A conformal image of the disc, of degree 13 and with twofold symmetry

The region is the image of |z| < 1 under f = z + z³/3 + z⁵/5 + z⁷/7 + z⁹/9 + z¹¹/11 + z¹³/13. Bound the lowest eigenvalue λ of the continuum −∇² with a hard wall.

Bounds are rounded outwards (lower ones down, upper ones up). Gaps and percentages come from the printed bounds.

Here f′ = 1 + z² + z⁴ + z⁶ + z⁸ + z¹⁰ + z¹². As (1 − z²)f′ = 1 − z¹⁴ has a positive real part, f is close-to-convex and so one-to-one (Kaplan). Pulled back to the disc, with z = r exp(iθ), the problem is −∇²ψ = λ|f′|²ψ. The area is π(1 + 1/3 + 1/5 + 1/7 + 1/9 + 1/11 + 1/13) ≤ 1.95514π, so with j = 2.4048255…, Faber–Krahn gives λ ≥ j²/1.95514 ≥ 2.957. The trial state 1 − r² gives λ ≤ 1/(1/6 + 1/60 + 1/210 + 1/504 + 1/990 + 1/1716 + 1/2730) ≤ 5.208. The torsion function solves −∇²w₁ = |f′|² term by term:

source | term of w₁ | ∫source×w₁/π
1 | (1 − r²)/4 | 0.164676
r⁴ | (1 − r⁶)/36 | 0.030450
r⁸ | (1 − r¹⁰)/100 | 0.012906
r¹² | (1 − r¹⁴)/196 | 0.007180
r¹⁶ | (1 − r¹⁸)/324 | 0.004589
r²⁰ | (1 − r²²)/484 | 0.003193
r²⁴ | (1 − r²⁶)/676 | 0.002352
2r² × cos 2θ | (r² − r⁴)/6 × cos 2θ | 0.026451
2r⁶ × cos 2θ | (r² − r⁸)/30 × cos 2θ | 0.011540
2r¹⁰ × cos 2θ | (r² − r¹²)/70 × cos 2θ | 0.006533
2r¹⁴ × cos 2θ | (r² − r¹⁶)/126 × cos 2θ | 0.004225
2r¹⁸ × cos 2θ | (r² − r²⁰)/198 × cos 2θ | 0.002964
2r²² × cos 2θ | (r² − r²⁴)/286 × cos 2θ | 0.002198
2r⁴ × cos 4θ | (r⁴ − r⁶)/10 × cos 4θ | 0.007537
2r⁸ × cos 4θ | (r⁴ − r¹⁰)/42 × cos 4θ | 0.004275
2r¹² × cos 4θ | (r⁴ − r¹⁴)/90 × cos 4θ | 0.002766
2r¹⁶ × cos 4θ | (r⁴ − r¹⁸)/154 × cos 4θ | 0.001941
2r²⁰ × cos 4θ | (r⁴ − r²²)/234 × cos 4θ | 0.001440
2r⁶ × cos 6θ | (r⁶ − r⁸)/14 × cos 6θ | 0.003003
2r¹⁰ × cos 6θ | (r⁶ − r¹²)/54 × cos 6θ | 0.001936
2r¹⁴ × cos 6θ | (r⁶ − r¹⁶)/110 × cos 6θ | 0.001354
2r¹⁸ × cos 6θ | (r⁶ − r²⁰)/182 × cos 6θ | 0.001002
2r⁸ × cos 8θ | (r⁸ − r¹⁰)/18 × cos 8θ | 0.001343
2r¹² × cos 8θ | (r⁸ − r¹⁴)/66 × cos 8θ | 0.000935
2r¹⁶ × cos 8θ | (r⁸ − r¹⁸)/130 × cos 8θ | 0.000688
2r¹⁰ × cos 10θ | (r¹⁰ − r¹²)/22 × cos 10θ | 0.000594
2r¹⁴ × cos 10θ | (r¹⁰ − r¹⁶)/78 × cos 10θ | 0.000435
2r¹² × cos 12θ | (r¹² − r¹⁴)/26 × cos 12θ | 1/4732

The last column adds up to m₁ ≤ 0.30872. The disc with the same torsional rigidity πm₁ has a lower level (Kohler-Jobin), so λ ≥ j²/√(8m₁) ≥ 3.6799. Iterate −∇²wₙ₊₁ = |f′|²wₙ exactly, with mₙ = ∫|f′|²wₙ/π and m₀ = area/π. Then wₙ has the energy m₂ₙ₋₁/m₂ₙ, an upper bound, and the variance m₂ₙ₋₂/m₂ₙ − (m₂ₙ₋₁/m₂ₙ)². From below, Payne–Rayner's (∫ψ)² ≥ (4π/λ)∫ψ² gives λ²ⁿ⁺¹ ≥ 4/m₂ₙ, and Temple can use λ₂ ≥ 5.91, twice Faber–Krahn's bound (Krahn–Szegő).

n | m₂ₙ₋₁ | m₂ₙ | variance | Payne–Rayner | Temple | upper | Temple's gap/upper | time so far
1 | 0.308718 | 0.0644600 | 7.39 | 3.9590 | no bound | 4.790 | – | 9 ms
2 | 0.0139173 | 0.00303039 | 0.18 | 4.2083 | 4.456 | 4.593 | 3.0% | 60 ms
3 | 0.000661882 | 0.000144754 | 0.0274 | 4.3101 | 4.551 | 4.57247 | 0.47% | 0.2 s

The best mixtures of the first two, three and four iterates put λ in [4.488, 4.580], [4.5629, 4.5677] and [4.567417, 4.567454]. Against the last upper bound, Faber–Krahn is 35% too low, and Kohler-Jobin 19%.